The transverse-field Ising model on a 14-site fragment of the triangular lattice, at Γ = 1

With Pauli matrices on 14 sites, H = C − Γ Σ Xᵢ and C = Σ J ZᵢZⱼ over 17 bonds:
J = 1 on the path 1–2–…–8, the path 9–10–…–14, 1–3, 2–4, 7–9, 11–13, 12–14
Bound the lowest energy E₀.

Bounds are rounded outwards (lower ones down, upper ones up), and the values g(b) are rounded down before they are summed. Errors come from the printed bounds.

C is least, −13, in 2 configurations, such as {2,3,5,7,10,12,13} down, which frustrates 2–3, 12–13. So −13 − 14×1 = −27 ≤ E₀ ≤ −14, the energy with every X = 1. Give each site half of its bonds' energy, of size at most ½Σ|J|. Xᵢ anticommutes with that, so E₀ ≥ −√(1² + 0.5²) − 6×√(1² + 1²) − 7×√(1² + 1.5²) ≥ −22.223. That ignores frustration. Sharing out only 0.95C, and bounding the rest by C's minimum, E₀ ≥ −0.05×13 − √(1² + 0.475²) − 6×√(1² + 0.95²) − 7×√(1² + 1.425²) ≥ −22.220.

No off-diagonal element is positive, so E₀ ≥ min Hψ/ψ over configurations, for any ψ > 0 (Barta). Take ψ = r^(C/2) with r = 0.682. If flipping site i raises C by 2bᵢ, then Hψ/ψ = Σ g(bᵢ) with g(b) = −b/2 − 0.682ᵇ, which is at least −1.818 at b = 3, −1.466 at 2, −1.182 at 1, −1 at 0, −0.967 at −1, −1.15 at −2, −1.653 at −3. The worst configuration at each value of C:
C | configurations | down spins of the worst | Hψ/ψ
−13 | 2 | {2,3,5,7,10,12,13} | 3g(3) + 6g(2) + 5g(1) ≥ −20.16
−11 | 30 | {2,3,5,7,10,12} | 3g(3) + 5g(2) + 4g(1) + g(0) + g(−1) ≥ −19.479
−9 | 194 | {1,4,6,8,9,11} | 3g(3) + 5g(2) + 3g(1) + 2g(−1) + g(−2) ≥ −19.414
−7 | 718 | {2,3,4,5,7,10,12,13} | 2g(3) + 5g(2) + 3g(1) + g(0) + 2g(−1) + g(−3) ≥ −19.099
−5 | 1706 | {2,3,5,7,10} | 2g(3) + 5g(2) + 3g(1) + g(−1) + g(−2) + 2g(−3) ≥ −19.935
−3 | 2774 | {1,4,6,8,9} | 2g(3) + 4g(2) + 3g(1) + g(0) + g(−2) + 3g(−3) ≥ −20.155
−1 | 3242 | {2,3,5,7} | 2g(3) + 3g(2) + 3g(1) + g(0) + 2g(−2) + 3g(−3) ≥ −19.839
1 | 2886 | {4,6,8,9} | 2g(3) + 3g(2) + g(1) + g(0) + 2g(−1) + 2g(−2) + 3g(−3) ≥ −19.409
3 | 2118 | {5,7,10} | g(3) + 4g(2) + g(1) + 2g(−1) + 2g(−2) + 4g(−3) ≥ −19.71
5 | 1370 | {1,2,3,4,6,8,9} | g(3) + 3g(2) + g(1) + g(0) + g(−1) + 2g(−2) + 5g(−3) ≥ −19.93
7 | 774 | {6,8,9} | g(3) + 2g(2) + g(1) + 2g(0) + 2g(−2) + 6g(−3) ≥ −20.15
9 | 362 | {1…5,7} | g(3) + g(2) + g(1) + 2g(0) + 3g(−2) + 6g(−3) ≥ −19.834
11 | 142 | {7} | g(3) + g(1) + 2g(0) + 4g(−2) + 6g(−3) ≥ −19.518
13 | 50 | {1…7} | 2g(1) + g(0) + 5g(−2) + 6g(−3) ≥ −19.032
15 | 14 | {1…5} | 2g(0) + g(−1) + 4g(−2) + 7g(−3) ≥ −19.138
17 | 2 | {} | g(−1) + 6g(−2) + 7g(−3) ≥ −19.438
So Barta's bound is E₀ ≥ −20.16.

The eigenvector certifies −17.72164 ≤ E₀ ≤ −17.72163. It has mean X ≈ 0.71, and weight ≈ 0.094 on the 2 minima of C. Optimized Barta and Rayleigh bounds, with sizes counted after symmetry, and errors from that upper end relative to the 3.72163 that it gains below −14:
  log ψ ∝ C (1 parameter): −20.152 (65%) and −17.387 (9.0%)
  a weight per bond (7 parameters): −19.195 (40%) and −17.463 (6.9%)
  + ZᵢZⱼ at distance 2 (13 parameters, 0.3 s): −18.288 (15%) and −17.646 (2.0%)
  + all ZᵢZⱼ (37 parameters, 0.8 s): −18.051 (8.9%) and −17.704 (0.47%)
  + any function of each bᵢ (40 parameters, 0.7 s): −17.956 (6.3%) and −17.708 (0.37%)
Minimizing ⟨H⟩ subject only to ⟨O†O⟩ ≥ 0 needs no enumeration. It gives −18.197 (13%; 118 moments) with O spanned by 1 and single Paulis, −18.197 (13%; 221 moments) with bond ZZ too and −17.787 (1.8%; 1160 moments, 2 s) with all bond strings.

The two simple lower bounds at other fields, each retuned, with wC shared out among the sites and the rest bounded by C's minimum:
Γ | w | anticommutation ≥ | r | Barta ≥ | E₀ ≤
0.25 | 0.25 | −15.31 | 0.441 | −13.91 | −13.28
3 | 1 | −45.50 | 0.8564 | −44.71 | −43.29
10 | 1 | −141.10 | 0.952 | −140.89 | −140.41